Bounds on the singular moments of Fe²⁴⁺ in its 1¹S state

Fe²⁴⁺ has H = −½∇₁² − ½∇₂² − 26/r₁ − 26/r₂ + 1/r₁₂, in atomic units, in the continuum, with a fixed nucleus. ψ is its lowest ¹S state, 1¹S. Enclose ⟨1/r₁² + 1/r₂²⟩ and ⟨1/r₁₂²⟩, using Hylleraas trial functions φ: exponentials times polynomials in r₁, r₂ and r₁₂, integrated in interval arithmetic. Bounds are rounded outwards. Widths are taken from the printed bounds; other table entries, intermediate steps and diagnostics use unrounded values.

Temple's L is rounded down. The table's values of τ and the margins after “within” are rounded up.

Dropping the repulsion lowers every level, so the second ¹S level of Fe²⁴⁺ is above the bare 1s2s energy, β = −338(1 + 1/4) = −845/2 = −422.5. The 252-term function has the energy U = −659.907333202 and variance 0.002142, so Temple gives L = U − 0.002142/237.4 ≈ −659.90734223.

φ = exp(−ζ(r₁ + r₂)), with ζ = 411/16, has E = −ζ² ≈ −659.847656, so by Eckart its angle to the 1¹S state has tan θ ≤ τ = √((E − L)/(β − E)) = √(0.059686/237.35) ≈ 0.01586. Half of the kinetic energy T binds each electron by at most 676, so T ≤ 2(H + 1352). The error δ = φ − ψ cos θ has ‖δ‖² = sin²θ and carries all of φ's excess energy, so ⟨δ|T|δ⟩ ≤ 2(0.0597 + 0.000251×692.1) < 0.468. For A ≥ 0, √⟨A⟩ obeys the triangle inequality.

For A = 1/r₁² + 1/r₂², φ has the mean a = 4ζ² ≈ 2639. Hardy's inequality gives A ≤ 8T, so cos θ √⟨A⟩ is within √(8×0.467) ≈ 1.94 of √a = 51.38, and ⟨A⟩ lies in [2440, 2850].

For A = 1/r₁₂², φ has the mean a = 2ζ²/3 ≈ 439.9. Hardy's inequality in the relative coordinate gives A ≤ 4T, so cos θ √⟨A⟩ is within √(4×0.467) ≈ 1.37 of √a = 20.97, and ⟨A⟩ lies in [384, 500].

Each row takes the same L, and all terms up to a total degree, with the exponents (26, 26) from degree 1 and (31, 31) from degree 6. The coefficients minimize E, but at degree 1 they are then rounded to two digits:
degree | terms | seconds | E − L | τ | ⟨1/r₁² + 1/r₂²⟩ in φ | in ψ | ⟨1/r₁₂²⟩ in φ | in ψ
0 | 1 | 0.52 (mostly shared set-up) | 0.0597 | 0.0159 | 2639 | [2440, 2850] | 439.9 | [384, 500]
1 | 3 | 0.068 | 0.0114 | 0.00694 | 2644 | [2550, 2740] | 434.0 | [409, 460]
2 | 7 | 0.080 | 0.000939 | 0.00199 | 2647 | [2622, 2673] | 432.4 | [425, 440]
3 | 13 | 0.12 | 0.000210 | 0.000942 | 2648 | [2635, 2660] | 432.2 | [428.8, 435.7]
4 | 22 | 0.21 | 6.30×10⁻⁵ | 0.000516 | 2647.9 | [2641, 2655] | 432.16 | [430.3, 434.1]
6 | 50 | 1.1 | 1.06×10⁻⁵ | 0.000212 | 2647.9 | [2645.2, 2650.6] | 432.12 | [431.3, 432.9]
8 | 95 | 2.4 | 9.30×10⁻⁶ | 0.000198 | 2647.9 | [2645.4, 2650.5] | 432.11 | [431.4, 432.9]
12 | 252 | 15 | 9.02×10⁻⁶ | 0.000195 | 2647.9 | [2645.4, 2650.4] | 432.11 | [431.4, 432.9]

The last intervals are 0.19% and 0.35% of their middles wide. From degree 6 on, most of E − L is Temple's own gap U − L, so that only a better L would help much. What follows uses the last row. The inequality of Hoffmann-Ostenhof and Thirring turns the first into a bound on the density at the nucleus: ρ(0) ≤ 26×2650.4/(2π) ≈ 10970. Without the repulsion, ρ(0) would be 35152/π ≈ 11190, so the repulsion provably lowers it.